Is there a gap in a chain of 4 species with biased exchange?

Each site of an infinite chain has the states |0⟩, |1⟩, |2⟩, |3⟩, and H = Σhᵢ, where hᵢ acts on 2 consecutive sites as P₁ + P₂ + P₃ + P₄ + P₅ + P₆, with orthogonal projectors on
P₁: |01⟩ − 2|10⟩
P₂: |02⟩ − 4|20⟩
P₃: 2|03⟩ − |30⟩
P₄: 2|12⟩ − 3|21⟩
P₅: 3|13⟩ − |31⟩
P₆: 2|23⟩ − 3|32⟩
Bound Δ, the infimum of the positive spectrum over all finite defects and domain walls between zero-energy states.

All bounds are rounded outwards (lower ones down, upper ones up). The percentage after “at least” comes from the printed bounds, and is rounded down.

The moves conserve the counts N(1), N(2) and N(3). Up to period 3, the repeating patterns on which no term acts are 0, 1, 2 and 3.

Upper bounds. H maps a finite defect in such patterns only to other shapes and positions of it, and any positive level among these is at least Δ (z is the Bloch phase per step, tried at ±1). A search of hundreds of defects for low levels gave these examples:
- …000 2 000… only hops, in steps of 1. On it 17H = 17 − 4z − 4z⁻¹. At z = 1 this is 9/17.
- …000 1 000… only hops, in steps of 1. On it 5H = 5 − 2z − 2z⁻¹. At z = 1 this is 1/5.
- …111 2 111… only hops, in steps of 1. On it 13H = 13 − 6z − 6z⁻¹. At z = 1 this is 1/13.
- …222 13 222… reaches more than 1000 shapes. Keeping 3, 10, 40, 200, 1000 of them, always adding the narrowest neighbour (widths up to 3, 6, 21, 101, 501), and minimizing ⟨H²⟩/⟨H⟩, which ignores zero modes, gives Δ ≤ 0.660, 0.171, 0.0242, 0.0242, 0.0242, the last at z = 1.

On 3 sites, h₁+h₂ splits the strings on which it acts into connected classes. Those with the lowest nonzero levels are:
001 010 100 (and 3 more with this spectrum): [[1,−2,0], [−2,5,−2], [0,−2,4]]/5, eigenvalues 0, 3/5, 7/5
013 031 103 130 301 310: [[11,−3,−4,0,0,0], [−3,9,0,0,−4,0], [−4,0,16,−4,0,0], [0,0,−4,11,0,−3], [0,−4,0,0,4,−4], [0,0,0,−3,−4,9]]/10, characteristic polynomial x(x − 2)(10x² − 20x + 9)², eigenvalues 0, (10 − √10)/10 (×2), (10 + √10)/10 (×2), 2
023 032 203 230 302 320: [[405,−510,−260,0,0,0], [−510,1649,0,0,−442,0], [−260,0,1924,−442,0,0], [0,0,−442,561,0,−510], [0,−442,0,0,286,−260], [0,0,0,−510,−260,1805]]/1105, characteristic polynomial x(x − 2)(221x² − 442x + 105)², eigenvalues 0, 0.276 (×2), 1.72 (×2), 2
112 121 211 (and 3 more with this spectrum): [[4,−6,0], [−6,13,−6], [0,−6,9]]/13, eigenvalues 0, 7/13, 19/13
123 132 213 231 312 321: [[80,−60,−60,0,0,0], [−60,207,0,0,−39,0], [−60,0,207,−39,0,0], [0,0,−39,53,0,−60], [0,−39,0,0,53,−60], [0,0,0,−60,−60,180]]/130, characteristic polynomial x(x − 2)(338x² − 676x + 189)², eigenvalues 0, (26 − √298)/26 (×2), (26 + √298)/26 (×2), 2

Lower bounds. Let εₘ be the least nonzero level of m consecutive terms with open ends. Terms more than 1 apart commute, so their products are ≥ 0, and ‖h‖ ≤ 1. Squaring the block and adding its translates, as Knabe did, then gives Δ ≥ (mεₘ − 1)/(m − 1), which no length below makes positive. A semidefinite program also looks for a γ for which H² − γH splits into positive m-term pieces and positive distant products, so Δ ≥ γ.
m | largest matrix | εₘ ≥ | in the class of | unknowns in the program | γ | seconds
2 | 6 | 0.2755 | 023 | 6 | fails (≈ −0.45) | 0.04
3 | 24 | 0.1066 | 0233 | 96 | fails (≈ −0.15) | 0.1
4 | 60 | 0.0515 | 02333 | 1230 | fails (≈ −0.063) | 1
5 | 180 | 0.0305 | 023333 | – | not run | 0.4

So Δ ≤ 0.0242, and none of these lower bounds is positive. The level ε₅ exceeds Δ by at least 26%.